Using the spin of an open shell in a 2-RDM bound: 7 electrons in 6 orbitals of Cr(NH)H₂⁺

Cr(NH)H₂⁺, trigonal planar at the metal. It lies in the yz plane. Bond lengths in Å: Cr–N, Cr–H5 1.65. We keep 7 electrons in 6 atom-centred combinations of ROHF/def2-SVP orbitals of the doublet, and freeze the other 26. They are 1 = d(Cr), 2 = sd(Cr→H5), 3 = s(H5), 4 = dxz(Cr), 5 = px(N), 6 = p(N).

H = Σ h_pq E_pq + ½ Σ (pq|rs)(E_pq E_rs − δ_qr E_ps), where E_pq = a_p†a_q + b_p†b_q, and a and b annihilate up and down electrons. Our bounds are for this finite model, defined by these rounded integrals, with h_pq = h_qp, (pq|rs) = (qp|rs) = (rs|pq) and all others zero. Repulsion integrals under 2 were replaced by their mean field. All energies are in millihartree.
h11 = −3567, h22 = −3063, h33 = −2349, h44 = −3488, h55 = −2855, h66 = −2833, h12 = 125, h13 = −34, h16 = 25, h23 = −183, h26 = 75, h36 = −26, h45 = −18
(11|11) = 811, (11|22) = 587, (11|33) = 312, (11|44) = 728, (11|55) = 299, (11|66) = 299, (22|22) = 518, (22|33) = 315, (22|44) = 568, (22|55) = 281, (22|66) = 285, (33|33) = 685, (33|44) = 305, (33|55) = 190, (33|66) = 198, (44|44) = 741, (44|55) = 315, (44|66) = 311, (55|55) = 670, (55|66) = 580, (66|66) = 617
(12|12) = 28, (13|13) = 4, (14|14) = 24, (23|23) = 12, (24|24) = 20, (25|25) = 2, (26|26) = 4, (34|34) = 2, (36|36) = 2, (45|45) = 6, (56|56) = 31
(11|12) = −39, (11|13) = 34, (11|16) = −13, (11|23) = 4, (11|26) = 4, (11|36) = 4, (11|45) = −27, (22|12) = −33, (22|13) = 17, (22|16) = −7, (22|23) = 7, (22|36) = 4, (22|45) = −18, (33|12) = −18, (33|13) = −19, (33|16) = −2, (33|23) = 31, (33|26) = 12, (33|36) = −12, (33|45) = −7, (44|12) = −28, (44|13) = 27, (44|16) = −10, (44|23) = 5, (44|26) = 2, (44|36) = 3, (44|45) = −26, (55|12) = −2, (55|13) = 4, (55|23) = −8, (55|26) = −3, (55|36) = −10, (55|45) = −2, (66|12) = −4, (66|13) = 4, (66|16) = −2, (66|23) = −7, (66|26) = −4, (66|36) = −11, (66|45) = −3
(12|13) = −2, (12|45) = 2, (13|23) = −3, (13|45) = −2, (14|24) = −2, (14|34) = 2, (23|26) = 4, (24|56) = −2, (26|45) = −2

How cheaply can we narrow the window on the energy E of the lowest doublet, and how much comes from its spin alone? The variational 2-RDM (two-electron reduced density matrix) lower bound, or bootstrap, is a semidefinite program. Its unknowns are the one- and two-body moments (expectation values), and it minimizes ⟨H⟩ under conditions that the true state meets. The moments that it finds, the minimizer, need not be those of any state. They can be taken real, and averaged over spin rotations and the changes of orbitals' signs that leave H unchanged. For an open shell, averaging over rotations makes the program smaller but the bound weaker. We start with the sum rules ⟨N⟩ = 7, ⟨E_pq N⟩ = 7⟨E_pq⟩ and ⟨S²⟩ = ¾, and with ⟨O†O⟩ ≥ 0 for every O that removes two electrons (the P condition), adds two (Q) or moves one (G). Our plan from the start is to take the state with Sz = S in place of the average over rotations. In the first step we compare that with some cheap conditions, and then we set a target for the gap. At each later step we try further conditions, going on to larger ones, up to a limit, if none gains much. We shortlist them by their results, and from that list keep the cheapest that meets the target, or else the cheapest that gains at least nine tenths as much as the best.

For orbital 1, say, α1 = a1†a1, β1 = b1†b1, α1′ = 1 − α1, n1 = E11, m1 = 2 − n1, q1 = n1 − 1, S1 is its spin, and z1 and s1 project on zero and single occupation. A configuration lists the number of electrons in each orbital. The upper bound comes from a trial state, here the lowest doublet eigenvector, at −13619.09. Its main configurations, with their weights rounded down, are 111112 30.6%, 111202 9.6%, 121111 9.3%, 120112 7.4%, 102112 6.7%, 201112 6.5%. Numbers are computed in floating point unless they are called proved. Proved bounds are rounded outwards. Unproved energies and gains can be off by 1 in their last digit, as we round them so that they add up. Working uses the printed numbers, an expectation value given without working uses the unrounded moments, and a 0 may be a small number rounded.

Step 1. P, Q and G give −13648.55, which leaves a gap of 29.46. We show a few of the moments, rounded, in units of 10⁻³. We mostly pick ones that differ a lot from the trial state's, or that a test below depends on.
moment | meaning | trial state | minimizer
q1 | excess electrons in d(Cr) | 213 | 439
s1 | d(Cr) singly occupied | 785 | 553
S1·S2 | spin correlation of d(Cr) and sd(Cr→H5) | 32 | 53
S1·S5 | spin correlation of d(Cr) and px(N) | −100 | −53
S2·S6 | spin correlation of sd(Cr→H5) and p(N) | −98 | −169
S5·S6 | spin correlation of px(N) and p(N) | 15 | 48
E41² | a pair from d(Cr) to dxz(Cr) | −6 | −38
Against the trial state, the minimizer changes the terms of H that move no electrons by −54.2. Among the others, it saves most on moving a pair from d(Cr) to dxz(Cr) (−0.8), then a pair from sd(Cr→H5) to dxz(Cr) (−0.7), then an electron from p(N) to d(Cr) (−0.4).

In this step we search separately for inequalities that involve the total spin, and reserve up to two numbered tests for them, even if other kinds of test promise more. To find the other numbered tests, we scan thousands of simple inequalities and equations at the minimizer, and pick a few that it breaks, favouring short ones with a large estimated gain.

(1) While d(Cr) holds one electron, the other orbitals have spin 0 or 1, to make ½ in all. Then S1·S = ½(S² + S1² − (S − S1)²) is ¾ or −¼. So S1·S ≤ ¾ s1.
⟨S1·S⟩ = ⟨¾ s1 + S1·S2 + S1·S3 + S1·S4 + S1·S5 + S1·S6⟩ = ¾(553) + 53 + (−51) + 95 + (−53) + (−15) ≈ 444
⟨¾ s1 − S1·S⟩ = ¾(553) − 444 = −29.25, which is impossible. The trial state gives 22.1. Mixing in 29.25/51.35 ≈ 57% of the trial state would repair it, so alone it can close at most that much of the gap.

(2) Let T = S4 + S5, the spin of dxz(Cr) and px(N), and R = S − T. They must couple to spin ½, so T·S = ½(S² + T² − R²) is 0 if T² = 0, and otherwise has these ranges: T² = ¾, −¼ to ¾; T² = 2, −½ to 1. So T² − T·S ≥ 0.
⟨T·R⟩ = ⟨S1·S4 + S2·S4 + S3·S4 + S4·S6 + S1·S5 + S2·S5 + S3·S5 + S5·S6⟩ = 95 + 50 + (−14) + (−63) + (−53) + (−43) + 15 + 48 = 35
With T·S = T² + T·R, ⟨T² − T·S⟩ = ⟨−T·R⟩ = −35, which is impossible. The trial state gives 23.1. So alone it can close at most 35/58.1 ≈ 60% of the gap.

(3) An odd number of electrons in sd(Cr→H5), s(H5) and p(N) leaves a net spin. With Y = q2 + q3 − m6 + 1 and T = S2 + S3 + S6, Y + 2Tz is odd, so its square is at least 1, and averaging over rotations gives 3Y² + 4T² ≥ 3.
⟨Y²⟩ = ⟨3 + 2 q2 + 2 q3 − m6 − s2 − s3 + 2 z6 + 2 q2q3 − 2 q2m6 − 2 q3m6⟩ = 3000 + 2(30) + 2(27) − 525 − 634 − 735 + 2(14) + 2(−205) − 2(137) − 2(33) = 498
⟨T²⟩ = ⟨¾ s2 + ¾ s3 + ¾ s6 + 2 S2·S3 + 2 S2·S6 + 2 S3·S6⟩ = ¾(634) + ¾(735) + ¾(497) + 2(−374) + 2(−169) + 2(−22) = 269.5
⟨3Y² + 4T² − 3⟩ = 3(498) + 4(269.5) − 3000 = −428, which is impossible. The trial state gives 50.

Erdahl's T1 condition is ⟨O†O + OO†⟩ ≥ 0 for any sum O of products of three annihilators. The three-body terms cancel. T2 is like T1, but for products of a creator followed by two annihilators. Braces limit O to some orbitals. Three sets in braces give the orbitals for each of O's three factors. Doublet or quartet limits O to that spin. We can ask that a few orbitals have a positive reduced density matrix, with only the electron numbers and spins that the other orbitals can complete. Its higher moments are new unknowns, shared with any other condition on those orbitals.
A condition's cost is its number of Lagrange multipliers: one for an equation or inequality, and r(r + 1)/2 for each spin block with r rows, which makes 2034 for P, Q and G. Its least eigenvalue is that of its matrix at the current minimizer, in the moments' units, with a row for each distinct product of operators. Its gain is the rise in the bound when we add it and solve again. A density matrix has a row for each allowed state. Higher moments are chosen to make the least eigenvalue as large as possible, even where kept conditions share them.
Instead of averaging over rotations, we can take the member |ψ⟩ of the multiplet with Sz = S. Its up and down moments are then separate unknowns, the sum rules say that N↑ − 4, N↓ − 3 and S₊ = Σ a_p†b_p annihilate it, and each block has one change in Sz instead of one spin.
To search for good orbitals for a type of condition, we estimate the gains of many choices, solve with up to three of the most promising, and list the best. Other candidates may just take the orbitals of a numbered test. In all we solve with 19 conditions, and list 11.
condition | cost | least eigenvalue | gain
(1) alone | 1 | – | 0.23
(2) alone | 1 | – | 0.31
(1) for every choice of orbitals | 6 | – | 0.23
(2) for every choice of orbitals | 15 | – | 0.31
(3) for every choice of orbitals | 20 | – | 1.09
T1 on {2,3,6} | 37 | −18 | 2.10
density matrix of {2,3,6} | 104 | −1.4 | 4.88
T2 on {4,5}†{3}{1,2,3,6} | 126 | −28 | 2.43
doublet T2 on {4,5}†{2,3}{2,3,6} | 136 | −30 | 2.51
T1 on {2,3}{1,3,6}{2,3,6} | 146 | −19 | 4.33
P, Q and G for Sz = S | 5772 | – | 10.22
Taking Sz = S gains most in this table, but we put a low cap on the others' cost. Adding all of T1 instead would gain 10.70 at a cost of 2695. As planned, we take Sz = S from now on, and the gap falls to 19.24. We set a target of 1.5.

Step 2. The unit is now 10⁻⁴.
moment | meaning | trial state | minimizer
q5 | excess electrons in px(N) | −1018 | 82
q5m6 | excess electrons in px(N) times holes in p(N) | 452 | 1631
α1 − β1 | spin density of d(Cr) | 7557 | 5875
α6 − β6 | spin density of p(N) | 516 | 2109
S2·S3 | spin correlation of sd(Cr→H5) and s(H5) | −3296 | −3710

The negative eigenvalues of the whole T1 matrix, over spin orbitals, add up to −4845 in those units, with most weight on products of the orbitals 236 (8%), 235 (7%), 234 (6%) and 145 (5%). Those of T2 add up to −21234, led by 4†56 (3%), 4†45 (3%), 5†14 (3%) and 5†45 (3%).

(4) X = m6 − q5, or 3 less the electrons in px(N) and p(N), takes integer values, so X² ≥ X.
⟨X⟩ = ⟨m6 − q5⟩ = 4799 − 82 = 4717
⟨X²⟩ = ⟨1 − α5 − β5 + 3 α6′ + 3 β6′ + 2 α5β5 − 2 α5α6′ − 2 β5α6′ − 2 α5β6′ − 2 β5β6′ + 2 α6′β6′⟩ = 10000 − 4841 − 5241 + 3(1345) + 3(3454) + 2(1348) − 2(796) − 2(866) − 2(2484) − 2(2284) + 2(153) = 4457
⟨½X(X − 1)⟩ = ½(4457) − ½(4717) = −130, which is impossible. The trial state gives 387.

(5) This tests the amplitude for moving an electron from p(N) to sd(Cr→H5) with the T2 operators u = b5†a2a3, v = b4†a2a3 and w = b5†a3a6, writing (u,v) for ⟨u†v + vu†⟩.
(u,u) = ⟨α2α3β5′ + α2′α3′β5⟩ = ⟨β5 + α2α3 − α2β5 − α3β5⟩ = 5241 + 1107 − 2935 − 3073 = 340
(v,v) = ⟨α2α3β4′ + α2′α3′β4⟩ = ⟨β4 + α2α3 − α2β4 − α3β4⟩ = 4752 + 1107 − 2418 − 2646 = 795
(w,w) = ⟨α3β5′α6 + α3′β5α6′⟩ = ⟨α3 − α3β5 − α3α6′ + β5α6′⟩ = 5725 − 3073 − 1169 + 866 = 2349
(u,v) = ⟨b5†b4 − b5†b4α2 − b5†b4α3⟩ = 3626 − 1884 − 1982 = −240
(u,w) = ⟨−a2†a6α3 + a2†a6β5⟩ = −(−2034) + (−1138) = 896
(v,w) = ⟨a2†b5†b4a6⟩ = −1247
For O = 3u − 2v − 2w, (O,O) = 9(340) + 4(795) + 4(2349) − 12(−240) − 12(896) + 8(−1247) = −2212, which is impossible. The trial state gives 911. So alone it can close at most 2212/3123 ≈ 71% of the gap.

(6) In a doublet, the spins of px(N) and p(N) are correlated equally along every axis, since 3 S5z S6z − S5·S6 has spin 2, which can't couple ½ to ½.
⟨3 S5z S6z − S5·S6⟩ = ⟨−½ α5α6′ + ½ β5α6′ + ½ α5β6′ + a5†b6†b5a6 − ½ β5β6′⟩ = −½(796) + ½(866) + ½(2484) + (−368) − ½(2284) = −233, which is impossible.

Spin-resolved P, Q and G count only the part of O|ψ⟩ whose spin equals its Sz = M ≥ 0. With O′ = [S₊, O] and O″ = [S₊, O′], its squared norm is ⟨O†O⟩ − ⟨O′†O′⟩/(2M + 2) + ⟨O″†O″⟩/(2(2M + 2)(2M + 3)). The quadrupole sum rules say that all two-body operators of spin 2 have zero expectation in a doublet.
We solve with 19 conditions, and list 12. From a long list like this one we also drop some at random, but never the best of all.
condition | cost | least eigenvalue | gain
(5) alone | 1 | – | 0.27
density matrix of {5,6} | 26 | – | 0.46
T1 on {2,3,6} | 92 | −136 | 0.98
quadrupole sum rules | 120 | – | 1.00
T2 on {4,5}†{3}{2,6} | 176 | −153 | 0.71
density matrix of {4,5,6} | 218 | – | 3.28
T1 on {1,3}{3,6}{2,3,6} | 326 | −153 | 1.68
T2 on {4,5}†{3}{1,2,3,6} | 462 | −210 | 1.19
T1 on {1,2,3,6} | 620 | −172 | 2.82
spin-resolved Q | 786 | −64 | 0.19
spin-resolved P | 786 | −44 | 0.08
spin-resolved G | 3294 | −139 | 1.42
We keep the density matrix of {4,5,6}, and the gap falls to 15.96.

Step 3.
moment | meaning | trial state | minimizer
q5 | excess electrons in px(N) | −1018 | −213
α1 − β1 | spin density of d(Cr) | 7557 | 6361
α6 − β6 | spin density of p(N) | 516 | 1417
S2·S6 | spin correlation of sd(Cr→H5) and p(N) | −983 | −1409
E26 | an electron from p(N) to sd(Cr→H5) | −4745 | −4950

The negative eigenvalues of T1 add up to −3964, led by 236 (8%), 234 (6%), 235 (6%) and 145 (5%). Those of T2 add up to −17823, led by 4†45 (2%), 4†23 (2%), 5†14 (2%) and 6†23 (2%).

(7) X = α2 + α3 − β1 − α6′ takes integer values, so X(X − 1) ≥ 0.
⟨½X(X − 1)⟩ = ⟨β1 + α6′ − β1α2 − β1α3 + β1α6′ + α2α3 − α2α6′ − α3α6′⟩ = 3407 + 1466 − 1534 − 2514 + 531 + 1273 − 1402 − 1319 = −92, which is impossible. The trial state gives 19.6. So alone it can close at most 92/111.6 ≈ 82% of the gap.

(8) In a doublet, the spins of d(Cr) and p(N) are correlated equally along every axis, since S1·S6 − 3 S1z S6z has spin 2, which can't couple ½ to ½.
⟨S1·S6 − 3 S1z S6z⟩ = ⟨½ α1α6′ − ½ β1α6′ − ½ α1β6′ − a1†b6†b1a6 + ½ β1β6′⟩ = ½(1429) − ½(531) − ½(2728) − 151 + ½(1903) = −114.5, which is impossible.

T2′ extends T2 by letting each of its two squares add its own single annihilators, on any of the same orbitals, to O.
We solve with 25 conditions, and list 12.
condition | cost | least eigenvalue | gain
(7) alone | 1 | – | 0.09
T1 on {2,3,6} | 92 | −115 | 1.06
quadrupole sum rules | 120 | – | 0.84
T2′ on {1,2} | 216 | 56 | 0.00
T1 on {1,2,3,6} | 620 | −145 | 2.78
spin-resolved Q | 786 | −57 | 0.19
spin-resolved P | 786 | −26 | 0.05
T2 on {2,3,6} | 1422 | −86 | 0.64
T1 on {1,2,3,4,6} | 2660 | −160 | 3.35
spin-resolved G | 3294 | −102 | 1.12
T1 on {3,4,6}{2,3,4,6}{1,2,4,5,6} | 4694 | −185 | 4.14
T2′ on {1,2,3}†{2,3,6}{1,2,3,6} | 5454 | −186 | 2.44
We keep T1 on {3,4,6}{2,3,4,6}{1,2,4,5,6}, and the gap falls to 11.82.

Step 4.
moment | meaning | trial state | minimizer
q5 | excess electrons in px(N) | −1018 | −159
s1 | d(Cr) singly occupied | 7852 | 6496
α1 − β1 | spin density of d(Cr) | 7557 | 6031
α6 − β6 | spin density of p(N) | 516 | 1658
E26 | an electron from p(N) to sd(Cr→H5) | −4745 | −4894
Against the trial state, the minimizer changes the terms of H that move no electrons by −23.1. Among the others, it saves most on moving an electron from p(N) to sd(Cr→H5) (−2.5).

The negative eigenvalues of T1 add up to −1161, led by 235 (8%), 144 (7%), 145 (5%) and 556 (5%). Those of T2 add up to −6730, led by 5†14 (5%), 5†45 (4%), 4†45 (3%) and 4†56 (3%).

(9) In a doublet, the spins of s(H5) and p(N) are correlated equally along every axis, since 3 S3z S6z − S3·S6 has spin 2, which can't couple ½ to ½.
⟨3 S3z S6z − S3·S6⟩ = ⟨−½ α3α6′ + ½ β3α6′ + ½ α3β6′ + a3†b6†b3a6 − ½ β3β6′⟩ = −½(1275) + ½(401) + ½(1755) + 179 − ½(1430) = −95.5, which is impossible.

We solve with 15 conditions, and list 12.
condition | cost | least eigenvalue | gain
quadrupole sum rules | 120 | – | 0.48
T2′ on {1,2} | 216 | 64 | 0.00
T1 on {1,2,3,6} | 620 | −57 | 0.38
spin-resolved Q | 786 | −41 | 0.11
spin-resolved P | 786 | −4.2 | 0.00
density matrices of {1,2,3}, {1,2,4}, {1,4,5} and {2,3,6} | 872 | – | 0.68
T1 on {1,2}{1,3,4,5}{1,3,4,5} | 1496 | −90 | 0.19
T1 on {1,2,3,4,6} | 2660 | −60 | 0.43
spin-resolved G | 3294 | −54 | 0.42
all of T1 | 8610 | −132 | 1.74
T2 on {1,2,3,4,5}†{4,5}{1,2,4,5,6} | 14600 | −119 | 1.04
T2 on {1,2,3,4,5,6}†{2,4,5}{1,2,4,5,6} | 35550 | −151 | 3.24
The last addition has cut the gain of T1 on {1,2,3,6} from 2.78 to 0.38. We keep T2 on {1,2,3,4,5,6}†{2,4,5}{1,2,4,5,6}, and the gap falls to 8.58.

Step 5.
moment | meaning | trial state | minimizer
m6 | holes in p(N) | 2967 | 4035
q5 | excess electrons in px(N) | −1018 | −346
α1 − β1 | spin density of d(Cr) | 7557 | 6453
α6 − β6 | spin density of p(N) | 516 | 1236
E26 | an electron from p(N) to sd(Cr→H5) | −4745 | −4903

The negative eigenvalues of T1 add up to −697, led by 144 (8%), 235 (7%), 234 (6%) and 236 (5%). Those of T2 add up to −3648, led by 3†26 (3%), 5†23 (3%), 2†23 (3%) and 5†14 (3%).

(10) In a doublet, the spins of d(Cr) and dxz(Cr) are correlated equally along every axis, since 3 S1z S4z − S1·S4 has spin 2, which can't couple ½ to ½.
⟨3 S1z S4z − S1·S4⟩ = ⟨½ α1α4 − ½ β1α4 − ½ α1β4 + a1†b4†b1a4 + ½ β1β4⟩ = ½(5719) − ½(1470) − ½(4613) + (−535) + ½(1081) = −176.5, which is impossible.

We solve with 10 conditions, and list 9.
condition | cost | least eigenvalue | gain
quadrupole sum rules | 120 | – | 0.51
density matrix of {2,3,6} | 218 | – | 0.40
spin-resolved P | 786 | −1.1 | 0.01
spin-resolved Q | 786 | −27 | 0.10
spin-resolved G | 3294 | −44 | 0.22
all of T1 | 8610 | −80 | 1.02
T2′ on {1,2,3,6} | 9912 | −120 | 0.81
T2 on {1,2,3,5,6} | 33350 | −81 | 0.70
T2 on {1,2,3,4,5,6}†{2,3,6}{1,2,3,4,5,6} | 60246 | −107 | 3.03
We keep T2 on {1,2,3,4,5,6}†{2,3,6}{1,2,3,4,5,6}, and the gap falls to 5.55.

We stop here, as the conditions have grown too costly.

The bound falls short of the target. All three spin-resolved conditions and the quadrupole sum rules, in place of our additions, would leave 16.70. Leaving out each addition in turn would lose 0.91, 0.15, 2.05 and 3.03. For comparison, P, Q and G for Sz = S would leave 11.64 with all of T1 at a cost of 8610, or 4.00 with all of T2′ at a cost of 109632.

For the conditions that we kept, the Lagrange multipliers write H as a constant plus terms with nonnegative expectation values (a sum-of-squares certificate, too long to print). Rounding them and the trial state, checking in exact arithmetic and rounding the result outwards proves −13624.65 ≤ E ≤ −13619.08.
Evaluating the certificate in the trial state shows where the remaining gap is, rounded so as to add up: 0.10 in P, 0.38 in Q, 0.58 in G, 1.36 in the density matrix of {4,5,6}, 0.18 in T1 on {3,4,6}{2,3,4,6}{1,2,4,5,6}, 1.01 in T2 on {1,2,3,4,5,6}†{2,4,5}{1,2,4,5,6} and 1.94 in T2 on {1,2,3,4,5,6}†{2,3,6}{1,2,3,4,5,6}.